The best order of 5 unequal ions in a quartic well

5 classical particles move on the x axis: 2 of kind A (charge q = 1, trap energy 0.25x⁴), 1 of kind B (charge q = 2, trap energy 0.5x⁴), 1 of kind C (charge q = 3, trap energy 0.75x⁴) and 1 of kind D (charge q = 6, trap energy 1.5x⁴). A pair at distance r adds qq′/r. Find the order in the ground state, and enclose its energy E₀.

Bounds, including the cost of other orders, are rounded outwards (lower ones down, upper ones up), and the closest rival's energy down and its slack up. Percentages come from the printed bounds.

In a fixed order each pair energy is convex in x′ − x, so it lies above its tangent at trial positions, a constant force qq′/r². The particles then decouple. With G the net force on one from the others, minimizing qx⁴/4 − Gx gives E ≥ E_trial − Σ [qx⁴/4 − Gx + ¾(G⁴/q)^(1/3)] for that whole order. Take ACBAD at −1.96, −1.25, −0.37, 0.3, 1.31. For each later particle, a row gives the distance, the pair energy and the force on that particle.
A₁ | 0.71, 4.22535, 5.951 | 1.59, 1.25786, 0.791 | 2.26, 0.44248, 0.196 | 3.27, 1.83486, 0.561
C₂ | 0.88, 6.81818, 7.748 | 1.55, 1.93548, 1.249 | 2.56, 7.03125, 2.747
B₃ | 0.67, 2.98507, 4.455 | 1.68, 7.14286, 4.252
A₄ | 1.01, 5.94059, 5.882
particle | G | qx³ | slack
A₁ | −7.499 | −7.53 | 4.0×10⁻⁵
C₂ | −5.793 | −5.859 | 0.00016
B₃ | −0.168 | −0.101 | 0.0024
A₄ | 0.018 | 0.027 | 0.00016
D₅ | 13.442 | 13.489 | 3.5×10⁻⁵
The rows' pair energies sum to 7.76055 + 15.78491 + 10.12793 + 5.94059, and the trap adds 9.94942. The minimum for ACBAD is therefore in [49.5606, 49.5635].

trial for ACBAD | lower | upper | gap/E₀
equal spacing 0.8 from −2, matched to the equilibrium | 37 | 51 | 28%
equilibrium rounded to 0.1 | 46.5 | 49.8 | 6.7%
equilibrium rounded to 0.01 | 49.5606 | 49.5635 | 0.0059%
equilibrium rounded to 0.001 | 49.563167 | 49.563254 | 0.00018%

The closest rival, CBAAD, taken at −1.623, −0.785, −0.166, 0.339, 1.319, has the unbalanced forces 0.0094, −0.002, −0.0045, −0.0028, −0.0099, so it can't go below its energy less its slack, 49.6606 − 0.0002 = 49.6604. Certifying all 30 orders (up to reflection) at their equilibria, in interval arithmetic, took 0.03 s. The table has the lowest 14 and the highest two.
rank | order | spacings | E, at least
1 | ACBAD | 0.71, 0.88, 0.67, 1.01 | 49.563244
2 | CBAAD | 0.84, 0.62, 0.50, 0.98 | 49.6606
3 | BCAAD | 0.84, 0.74, 0.52, 0.99 | 49.6606
4 | ACABD | 0.71, 0.72, 0.65, 1.19 | 49.677
5 | CABAD | 0.68, 0.61, 0.65, 1.00 | 49.730
6 | ABCAD | 0.60, 0.85, 0.80, 1.03 | 49.835
7 | CAABD | 0.68, 0.47, 0.63, 1.17 | 49.910
8 | ADABC | 0.96, 1.05, 0.67, 0.86 | 49.920
9 | BACAD | 0.58, 0.69, 0.79, 1.02 | 49.960
10 | ADACB | 0.96, 1.07, 0.79, 0.86 | 49.988
11 | AACBD | 0.47, 0.67, 0.94, 1.22 | 49.994
12 | ACBDA | 0.72, 0.92, 1.27, 0.96 | 49.998
13 | ADBAC | 0.96, 1.24, 0.64, 0.71 | 50.098
14 | ABACD | 0.60, 0.59, 0.73, 1.36 | 50.229
29 | BAADC | 0.59, 0.48, 1.02, 1.28 | 51.57
30 | AABDC | 0.47, 0.59, 1.22, 1.29 | 51.64
The first equilibrium's energy is at most 49.563245. So 49.563244 ≤ E₀ ≤ 49.563245, and the ground state is ACBAD. Any inequivalent order costs at least 0.097 more, about 0.20% of E₀.